Quantum Max Cut on a graph with 9 vertices and 16 edges

On 9 qubits, hᵢⱼ = (1 − SWAPᵢⱼ)/2 projects on a singlet. Bound the top eigenvalue λ of Σ hᵢⱼ over the 16 edges 1–2, 1–3, 1–4, 2–3, 2–6, 3–4, 3–5, 4–5, 4–8, 5–6, 5–7, 6–7, 6–9, 7–8, 7–9, 8–9.

Bounds are rounded outwards (lower ones down, upper ones up). Percentages come from the printed bounds, and the share of λ that the matching achieves is rounded down.

Any state's score bounds λ from below. A maximum cut, {1,2,5,8,9} | {3,4,6,7}, misses 1–2, 3–4, 6–7, 8–9, and scores 12/2 as a product state. Singlets on the matching 1–3, 4–8, 5–7, 6–9 leave 1/4 on the other edges, and score 4 + 12/4 = 7.

From above, a star of d edges has Σh ≤ (d+1)/2, so the positive parts of 2⟨h⟩ − 1 form a fractional matching. Its dual, yᵢ + yⱼ ≥ 1 with y = 1/2 on every vertex, gives λ ≤ (16 + 4.5)/2 = 10.25.

Squares of Hermitian operators are nonnegative, and expand by h² = h and {hᵢⱼ, hᵢₖ} = (hᵢⱼ + hᵢₖ − hⱼₖ)/2. Images are under (1 9)(2 8)(3 7)(4 6).
  (2 − (h₁₂ + h₂₃ + h₂₆))² = 4 − 2(h₁₂ + h₂₃ + h₂₆) − 0.5(h₁₃ + h₁₆ + h₃₆), weight 33, 2 images
  (9 − 6h₁₄ − 3h₃₄ − 2h₄₅ − 4h₄₈)² = 81 − 45h₁₄ − 27h₃₄ − 19h₄₅ − 34h₄₈ − 9h₁₃ − 6(h₁₅ + h₃₈) − 12h₁₈ − 3h₃₅ − 4h₅₈, weight 6, 2 images
  (5 − 3(h₃₅ + h₅₇) − (h₄₅ + h₅₆))² = 25 − 13.5(h₃₅ + h₅₇) − 5.5(h₄₅ + h₅₆) − 1.5(h₃₄ + h₃₆ + h₄₇ + h₆₇) − 4.5h₃₇ − 0.5h₄₆, weight 12
  (3 − 2(h₁₂ + h₁₃ + h₂₃))² = 9 − 6(h₁₂ + h₁₃ + h₂₃), weight 34, 2 images
  (3 − 2(h₃₄ + h₃₅ + h₄₅))² = 9 − 6(h₃₄ + h₃₅ + h₄₅), weight 15, 2 images
The weighted sum is ≥ 0, with constant 2×33×4 + 2×6×81 + 12×25 + 2×34×9 + 2×15×9 = 2418. Dropping non-edges, each coefficient of −h should reach 270:
  1–2, 8–9: 33×2 + 34×6 = 270
  1–3, 7–9: 33×0.5 + 6×9 + 34×6 = 274.5
  1–4, 6–9: 6×45 = 270
  2–3, 7–8: 33×2 + 34×6 = 270
  2–6, 4–8: 33×2 + 6×34 = 270
  3–4, 6–7: 6×27 + 12×1.5 + 15×6 = 270
  3–5, 5–7: 6×3 + 12×13.5 + 15×6 = 270
  4–5, 5–6: 6×19 + 12×5.5 + 15×6 = 270
So λ ≤ 2418/270 < 8.9556.

Diagonalization certifies 8.18687 ≤ λ ≤ 8.18688. Measured from the lower end, the stars are 25% off and these squares 9.4%. At level k of a hierarchy, a semidefinite program finds the best sum of squares of degree-k polynomials in Paulis or swaps:
  Pauli level 1 (20 moments): λ ≤ 11.1943, 37% off
  swap level 1 (218 moments): λ ≤ 8.4984, 3.8% off
  Pauli level 2 (218 moments, 0.1 s): λ ≤ 8.3825, 2.4% off
  swap level 1 plus products of two edges (801 moments, 1 s): λ ≤ 8.18688, <0.001% off

Uncertified ⟨h⟩ at swap level 1 (in brackets, the top eigenstate), for one edge of each symmetry class: 0.54 (0.33) on 1–2, 0.33 (0.37) on 1–3, 0.71 (0.71) on 1–4, 0.59 (0.70) on 2–3, 0.67 (0.64) on 2–6, 0.33 (0.31) on 3–4, 0.66 (0.59) on 3–5, 0.41 (0.43) on 4–5. The relaxation puts 12.259 on the 36 pairs within {1…9}, where a total spin ≥ 1/2 allows (9 − 1)(9 + 3)/8 = 12. That constraint alone gives 8.4125, closing 28% of the gap.

Total spin 9/2 scores 0. For each lower total spin S, the top eigenvalue, and its bound from swap level 1 with ⟨hS²⟩ = S(S+1)⟨h⟩ imposed:
  S = 7/2, irrep [8,1], dimension 9 − 1 = 8: 3; bound 3.098
  S = 5/2, irrep [7,2], dimension 36 − 9 = 27: 5.506; bound 5.675
  S = 3/2, irrep [6,3], dimension 84 − 36 = 48: 7.211; bound 7.428
  S = 1/2, irrep [5,4], dimension 126 − 84 = 42: 8.187; bound 8.411
Only S = 1/2 has a bound reaching λ.

By the printed squares alone, the matching achieves 7/8.9556 ≥ 78.1% of λ.